Classical Heisenberg spins on the Shastry–Sutherland lattice, with J₁, J₂, J₄, J₅ and J₇

The infinite Shastry–Sutherland lattice has sites (1,−2), (−2,−1), (2,1), (−1,2), repeated with periods (6,0) and (0,6), with metric R² = x² + y². Each site has a classical unit vector S in three dimensions, and H = Σ J Sᵢ·Sⱼ, counting each pair once, with couplings labelled by symmetry class.

class | R² | example | pairs per site
1 | 8 | (4,−1) to (2,1) | 1/2
2 | 10 | (2,1) to (−1,2) | 2
4 | 32 | (1,−2) to (5,2) | 1/2
5 | 34 | (1,−2) to (−4,1) | 2
7 | 58 | (−5,−2) to (2,1) | 2

Bound the ground-state energy per site, E₀, for (J₁, J₂, J₄, J₅, J₇) = (−12, −7, 2, 1, 1), (4, 2, 1, 1, 1), (−12, 7, −4, 2, −3) and (10, 2, 1, −3, −2).

Decimal bounds are rounded outwards (lower ones down, upper ones up). The field that saturates the spins is rounded up, and gaps come from the printed bounds.

The Luttinger–Tisza method relaxes |S| = 1 on every site to ⟨|S|²⟩ = 1 on average. The energy is then a quadratic form in Fourier modes, so E₀ ≥ min λ(k), where λ is the lowest eigenvalue of Λ = ½ Σ J e^(ik·r), summed over the separations r from one sublattice to another. Here k·r = ux + vy, and the sublattices are those of (2,1), (1,−2), (−1,2) and (−2,−1). The nonzero upper entries are
Λ₁₂ = Λ₃₄ = (1/2)J₂(e^(i(−u+3v)) + e^(i(−u−3v))) + (1/2)J₅(e^(i(5u+3v)) + e^(i(5u−3v))) + (1/2)J₇(e^(i(−7u+3v)) + e^(i(−7u−3v)))
Λ₁₃ = Λ₂₄ = (1/2)J₂(e^(i(3u+v)) + e^(i(−3u+v))) + (1/2)J₅(e^(i(3u−5v)) + e^(i(−3u−5v))) + (1/2)J₇(e^(i(3u+7v)) + e^(i(−3u+7v)))
Λ₁₄ = (1/2)J₁ e^(i(2u−2v)) + (1/2)J₄ e^(i(−4u+4v))
Λ₂₃ = (1/2)J₁ e^(i(−2u−2v)) + (1/2)J₄ e^(i(4u+4v))

Symmetric points of the zone, with some exact eigenvalues, are:
k₁ = (0°, 0°): (J₁ − 4J₂ + J₄ − 4J₅ − 4J₇)/2, (−J₁ − J₄)/2 (×2), (J₁ + 4J₂ + J₄ + 4J₅ + 4J₇)/2
k₂ = (30°, 0°)
k₃ = (30°, 30°): (−J₁ − J₄)/2 (×2), (J₁ + J₄)/2 (×2)

For (−12, −7, 2, 1, 1), in terms of each class's mean C = ⟨Sᵢ·Sⱼ⟩, the energy per site is E = −6C₁ − 14C₂ + C₄ + 2C₅ + 2C₇ ≥ −25. A squared sum of the spins a, b, c, … of a cluster is never negative, and averaging it over the cluster's symmetry images constrains these means. Brackets give the classes of its pairs. Elaborate squares can do better than simple ones, but are listed only where they match the best bound from λ.
On the triangle a (4,−1), b (2,1), c (−1,2) [ab in class 1; bc in 2; ac in 5], ⟨|2b − a − c|²⟩ = 6 − 4C₁ − 4C₂ + 2C₅, so L₁ = 3 − 2C₁ − 2C₂ + C₅ ≥ 0.
On the triangle a (1,−2), b (2,1), c (5,2) [ab, bc in 2; ac in 4], ⟨|a − 2b + c|²⟩ = 6 − 8C₂ + 2C₄, so L₂ = 3 − 4C₂ + C₄ ≥ 0.
On a (1,−2), b (2,1), c (5,2), d (−2,5) [ab, bc in 2; ac, bd in 4; ad, cd in 7], ⟨|a − b + c + d|²⟩ = 4 − 4C₂ + 4C₇, so L₃ = 1 − C₂ + C₇ ≥ 0.
On the sites of L₃, L₄ = ⟨|a − 2b + c + d|²⟩ = 7 − 8C₂ − 2C₄ + 4C₇ ≥ 0. So E + 16 = 2L₁ + (5/3)L₂ + (2/3)L₃ + (1/3)L₄ + 2(1 − C₁) ≥ 0.
In floating point, λ = −15, −11.4018, −5 at the symmetric points. The least found is −15.2549, at k = (11.8°, 0°). A grid of N steps along each reciprocal period misses at most B(2π/N)²/8, where B sums bounds on Λ's second derivatives in those phases. With B = 101/9, the grids N = 8, 64, 8192 (refined only where needed, in interval arithmetic) have the least λ = −15.2417, −15.2538, −15.25489, and so prove E₀ ≥ −16.11, −15.268, −15.2549, in 0.1 s.
Coplanar spins at azimuth k·r + φ on the site at r (one φ for each sublattice), with k = (0°, −11.8°), φ = (0°, 0°, −9.5°, −9.5°), all at polar angle 90° (as whenever none is given), have C = (0.96987, 0.87341, 0.54902, 0.73229, 0.38924) and E ≤ −15.2548. So −15.2549 ≤ E₀ ≤ −15.2548. Relative to the size of the upper bound, the gaps were 64% (bonds), 4.9% (squares) and 0.00066% (Luttinger–Tisza, all from the grid and rounding). The lower bound used only ⟨|S|²⟩ = 1, so it holds for every mode. The uniform mode has eigenvalue −15, so at magnetization M, E ≥ −15.2549 + 0.2549M², and a field h ≥ 0.51, which adds −hM, saturates the spins.

For (4, 2, 1, 1, 1), E = 2C₁ + 4C₂ + (1/2)C₄ + 2C₅ + 2C₇ ≥ −21/2.
On (1,−2), (5,2), (−2,5) [ab in 4; ac, bc in 7], ⟨|a + b + 2c|²⟩ = 6 + 2C₄ + 8C₇, so L₅ = 3 + C₄ + 4C₇ ≥ 0.
On a (4,−1), b (2,1), c (−1,2), d (1,4) [ab, cd in 1; bc, bd in 2; ac, ad in 5], ⟨|a + b + c + d|²⟩ = 4 + 4C₁ + 4C₂ + 4C₅, so L₆ = 1 + C₁ + C₂ + C₅ ≥ 0. So E + 11/2 = (1/2)L₅ + 2L₆ + 2(1 + C₂) ≥ 0.
Here λ = −11/2, −3/2, −5/2 at the symmetric points. The least found is −11/2, at k₁.
Collinear spins with k = (0°, 0°), φ = (0°, 180°, 180°, 0°) have C = (1, −1, 1, −1, −1) and E = −11/2. So E₀ = −11/2. The gaps were 91% (bonds) and 0 (squares).

For (−12, 7, −4, 2, −3), E = −6C₁ + 14C₂ − 2C₄ + 4C₅ − 6C₇ ≥ −32.
On the sites of L₂, L₇ = ⟨|a + b + c|²⟩ = 3 + 4C₂ + 2C₄ ≥ 0.
On a (1,−2), b (−2,−1), c (−1,2), d (5,2), e (1,4) [ce in 1; ab, bc in 2; ac, de in a further class 3, with R² = 20; ad in 4; be in 5; ae, cd in a further class 6, with R² = 36; bd in 7], ⟨|a + 2b + c − d + e|²⟩ = 8 + 2C₁ + 8C₂ − 2C₄ + 4C₅ − 4C₇, so L₈ = 4 + C₁ + 4C₂ − C₄ + 2C₅ − 2C₇ ≥ 0.
On the sites of L₃, L₉ = ⟨|a + 2b + c − d|²⟩ = 7 + 8C₂ − 2C₄ − 4C₇ ≥ 0. So E + 21 = (1/2)L₇ + 2L₈ + (1/2)L₉ + 8(1 − C₁) ≥ 0.
Here λ = −20, −8.9443, −8 at the symmetric points. The least found is −20.2828, at k = (7.3°, 7.3°). With B = 184/9, the grids N = 8, 64, 8192 have the least λ = −20.2818, −20.2818, −20.28276, and so prove E₀ ≥ −21.9, −20.307, −20.2828. The eigenvector there would need |S|² = (1.07, 0.93, 0.93, 1.07) on the sublattices.
Coplanar spins with k = (6.9°, 6.9°), φ = (0°, 166.9°, −166.9°, 0°) have C = (0.99985, −0.87903, 0.57477, −0.87095, −0.44779) and E ≤ −20.2521. So −20.2828 ≤ E₀ ≤ −20.2521. The gaps were 58% (bonds), 3.7% (squares) and 0.15% (Luttinger–Tisza).

For (10, 2, 1, −3, −2), E = 5C₁ + 4C₂ + (1/2)C₄ − 6C₅ − 4C₇ ≥ −39/2.
On the sites of L₃, L₁₀ = ⟨|a + b + c − 2d|²⟩ = 7 + 4C₂ − 2C₄ − 8C₇ ≥ 0.
On the rhombus a (1,−2), b (4,−1), c (2,1), d (5,2) [bc in 1; ab, ac, bd, cd in 2; ad in 4], ⟨|a + b + c + d|²⟩ = 4 + 2C₁ + 8C₂ + 2C₄, so L₁₁ = 2 + C₁ + 4C₂ + C₄ ≥ 0.
On (4,−1), (−1,2), (1,4) [bc in 1; ab, ac in 5], L₁₂ = ⟨|b + c − a|²⟩ = 3 + 2C₁ − 4C₅ ≥ 0.
On the sites of L₅, L₁₃ = ⟨|a + b − c|²⟩ = 3 + 2C₄ − 4C₇ ≥ 0. So E + 21/2 = (5/14)L₁₀ + (9/14)L₁₁ + (3/2)L₁₂ + (2/7)L₁₃ + (19/14)(1 + C₁) ≥ 0.
Here λ = −11/2, −8.3217, −11/2 at the symmetric points. The least found is −9.5347, at k = (22.9°, 0°). With B = 133/9, the grids N = 8, 64, 8192 have the least λ = −9.5313, −9.5313, −9.5347, and so prove E₀ ≥ −10.7, −9.550, −9.5348.
Coplanar spins with k = (22.9°, 0°), φ = (0°, 178.3°, 0°, 178.3°) have C = (−0.71813, −0.27299, 0.05756, 0.37538, 0.65715) and E ≤ −9.5347. So −9.5348 ≤ E₀ ≤ −9.5347. The gaps were 105% (bonds), 10% (squares) and 0.0010% (Luttinger–Tisza, all from the grid and rounding).